The monomer–dimer gas on a two-dimensional net with coordination 6

The infinite net has sites A, B and C in each cell (r₁,r₂). The bonds are A–A(0,1), A–B, A–B(−1,0), A–C, A–C(0,−1), B–B(0,1), B–C, B–C(0,−1), C–C(0,1) and their translates, where a bare letter means cell 0. Dimers cover bonds, no two sharing a site, with activity z = 1. Bound the pressure p = lim (ln Z)/N per site.

Bounds are rounded outwards (lower ones down, upper ones up). Gaps and percentages come from the printed numbers.

By Heilmann–Lieb the matching polynomial's roots are real, with squares x ≤ 4(6 − 1) = 20. So p is the mean of g(x) = ½ ln(1 + x), whose derivatives alternate in sign. By Godsil, ⟨xᵏ⟩ counts closed walks of length 2k on the tree of self-avoiding paths.

From A or B, the paths of 1, 2, … steps number 6, 30, 140, 614, 2646, and the closed walks of 2, 4, … steps 6, 6² + 6×5 = 66, 6³ + 2×6×30 + 6×5² + 140 = 866, then 12340 and 184320.
From C, the paths of 1, 2, … steps number 6, 30, 134, 594, 2610, and the closed walks of 2, 4, … steps 6, 6² + 6×5 = 66, 6³ + 2×6×30 + 6×5² + 134 = 860, then 12134 and 179368.
With six rings of 3 bonds per cell, the mean first departs from that on the tree of all non-reversing paths at k = 3: 876 − 6×6/3 = 864.

For k = 0, 1, …, the moments mₖ = ⟨xᵏ⟩ begin 1, 6, 66, 864, 36814/3, 548008/3, 2803456, 131876168/3. The means of (20 − x)xᵏ begin 14, 54, 456, 15026/3, 188272/3, 2549792/3.

A Gauss, Radau or Lobatto rule replaces the spectrum by a few weighted nodes with the same moments up to order K, fixing none, one or both ends of x's range as nodes. The others are the roots of a polynomial that is orthogonal under the weight which vanishes at those ends. The rule integrates a Hermite interpolant of g, whose remainder has one sign, so rules with a node at 0 give lower bounds and the others upper bounds.
K = 1: Lobatto gives (7/10) g(0) + (3/10) g(20), so p ≥ 0.456.
   Gauss gives g(6), so p ≤ 0.973.
K = 2: Radau gives (5/11) g(0) + (6/11) g(11), so p ≥ 0.677.
   Radau gives (98/113) g(27/7) + (15/113) g(20) ≈ 0.6853 + 0.2021, so p ≤ 0.888.
K = 3: Lobatto gives (289/760) g(0) + 0.5534 g(76/9) + (69/1040) g(20) ≈ 0 + 0.621 + 0.101, so p ≥ 0.722.
   Gauss, from the roots of 5x² − 78x + 138, gives 0.6561 g((39 − √831)/5) + 0.3439 g((39 + √831)/5) ≈ 0.364 + 0.461, so p ≤ 0.825.
K = 4: Radau, from the roots of 207x² − 4151x + 15853, gives 0.2907 g(0) + 0.4682 g(5.133) + 0.2411 g(14.92) ≈ 0 + 0.4246 + 0.3336, so p ≥ 0.758.
   Radau, from the roots of 2601x² − 34123x + 46899, gives 0.5848 g(1.560) + 0.38105 g(11.56) + 0.034154 g(20) ≈ 0.275 + 0.482 + 0.052, so p ≤ 0.809.
K = 5: Lobatto, from the roots of 140697x² − 2486124x + 7943855, gives 0.25882 g(0) + 0.44201 g(4.1878) + 0.28144 g(13.48) + 0.017728 g(20) ≈ 0 + 0.3638 + 0.3761 + 0.0270, so p ≥ 0.766.
   Gauss, from the roots of 41481x³ − 1018098x² + 6082673x − 5141154, gives 0.47603 g(1.008) + 0.34382 g(7.821) + 0.18015 g(15.71) ≈ 0.166 + 0.374 + 0.254, so p ≤ 0.794.

Gaps are relative to the last row's midpoint, p ≈ 0.782, and K = 9 is skipped.
K | p ≥ | p ≤ | gap/p
6 | 0.775 | 0.790 | 1.9%
7 | 0.7776 | 0.7857 | 1.0%
8 | 0.7800 | 0.7845 | 0.58%
10 | 0.7814 | 0.7829 | 0.19%
11 | 0.78162 | 0.78245 | 0.11%
These rules and 11 exact moments took 2 s. The Mayer series begins 3 − 33/2 + 144 − 18407/12 ≈ −1403, with growing terms. At K = 8, knowing only x ≤ 40 gives p ≤ 0.7852, and having no ceiling p ≤ 0.7857, which multiply the gap by 1.2 and 1.3.

The covered share of the sites is ρ = ⟨zx/(1 + zx)⟩. Its derivatives in x alternate too, and the rules without the top node are Padé approximants. These are the first few.
ρ ≤ 6z/(1 + 6z) ≤ 0.8572
ρ ≥ 6z/(1 + 11z) = 0.5000
ρ ≤ (30z + 138z²)/(5 + 78z + 138z²) ≤ 0.7602
ρ ≥ (1242z + 11244z²)/(207 + 4151z + 15853z²) ≥ 0.6177
ρ ≤ (248886z + 3370842z² + 5141154z³)/(41481 + 1018098z + 6082673z² + 5141154z³) ≤ 0.7133
K = 11 gives 0.6767 ≤ ρ ≤ 0.6814. The Bethe approximation, which ignores rings, gives p ≈ 0.7850, and that lies 0.33% of p above the upper bound. As z → ∞, the upper rule for ½⟨ln x⟩ puts the entropy of close-packed dimers at most 0.5209 per site, where the Brègman–Kahn–Lovász bound ln(6!)/12 is 0.5483.